Random isotopes in a harmonic body-centred tetragonal lattice: the zero-point energy

Atoms of mass 1 on the infinite body-centred tetragonal lattice (square layers, each site above the centre of a square) have one displacement x each. A site has 4 in-plane bonds and 8 interlayer bonds. A bond costs ½K(x_i − x_j)², with K = 2 (in-plane) and 1 (interlayer). Independently, with probability 2/3, each atom has its mass multiplied by 1/9.
Bound the quantum ground-state energy per atom, e, with ħ = 1.

Bounds and ranges, including those in percent, are rounded outwards (lower ends down, upper ends up). Gaps and other percentages come from the printed bounds.

Let ξ = 1 or 9 be the factor on an atom's inverse mass, so that ξ_k = ⟨ξᵏ⟩ = 19/3, 163/3, 1459/3, 13123/3. With D the force-constant matrix in mass-weighted coordinates, e = ½ tr √D per atom. This is 1.96823 to 1.96828 if every ξ = 1, and 5.90471 to 5.90482 if every ξ = 9. It is jointly concave in the ξ's and, as a trace norm, jointly convex in their square roots. By Jensen's inequality, the uniform crystal with ξ = 19/3 gives e ≤ 4.9534, and that with ξ = 49/9 = ⟨√ξ⟩² gives e ≥ 4.5925. The latter is also the energy of two pure domains, up to rounding.

At most μ₀ = 1 mode per atom can have ω > 0. The moments μ_k = tr Dᵏ per atom are sums over closed walks on the atoms. Staying has the weight 16/m, and stepping along a bond −K/m. Using one atom j times brings a factor ξ_j:
μ₁ = 16ξ₁ = 304/3
μ₂ = 256ξ₂ + 24ξ₁² = 14872
μ₃ = 4096ξ₃ + 1152ξ₁ξ₂ − 96ξ₁³ = 21276448/9
μ₄ = 65536ξ₄ + 24576ξ₁ξ₃ + 12360ξ₂² − 5136ξ₁²ξ₂ + 864ξ₁⁴ = 3501522520/9

Now 2e sums ω over the modes, and μ_k sums ω²ᵏ. By Hölder's inequality, e ≤ ½√(μ₀μ₁) ≤ 5.0333 and e ≥ ½√(μ₁³/μ₂) ≥ 4.1822. Polynomials that are nonnegative for ω ≥ 0 and have no odd power beyond ω, summed over the modes, do better:
(ω − 5)²(ω − 13)²(ω² + 36ω + 389) = ω⁶ − 453ω⁴ + 96591ω² − 758160ω + 1643525 ≥ 0, so 1516320e ≤ 1643525μ₀ + 96591μ₁ − 453μ₂ + μ₃, or e ≤ 4.6550.
ω(ω − 8)²(ω − 13)²(545ω³ + 22890ω² + 342889ω + 1926288) = 545ω⁸ − 264786ω⁶ + 47542065ω⁴ − 4705338560ω² + 20834731008ω ≥ 0, so 41669462016e ≥ 4705338560μ₁ − 47542065μ₂ + 264786μ₃ − 545μ₄, or e ≥ 4.4083.

Such polynomials with n double roots need the moments up to μ_2n, and the best roots are Gauss nodes. The moments are exact, from an expansion in the fluctuations of ξ with the listed number of terms.
n | μ_2n/μ_(2n−1) | terms | e ≥ | e ≤ | gap/upper bound | seconds from n − 1 to n
2 | 165 | 1718 | 4.4083 | 4.6531 | 5.3% | 0.008
3 | 172 | 25122 | 4.5394 | 4.6105 | 1.5% | 0.05
4 | 177 | 339480 | 4.5843 | 4.6052 | 0.45% | 0.9
The moments haven't caught up with the lower bound from uniform crystals, and 4.5925 ≤ e ≤ 4.6052.

The random mixture lies at most 0.28% above two pure domains. At other probabilities, with n = 3 or the domains for the lower bound:
probability | μ₁ | μ₂ | e ≥ | e ≤ | excess over domains
0.1 | 28.8 | 2381.76 | 2.3618 (domains) | 2.3777 | at most 0.67%
0.25 | 48 | 5592 | 2.9523 (domains) | 2.9709 | at most 0.63%
0.5 | 80 | 11096 | 3.9364 (domains) | 3.9554 | at most 0.49%
0.75 | 112 | 16792 | 4.9205 (domains) | 4.9374 | at most 0.35%
0.9 | 131.2 | 20301.76 | 5.5110 (domains) | 5.5231 | at most 0.22%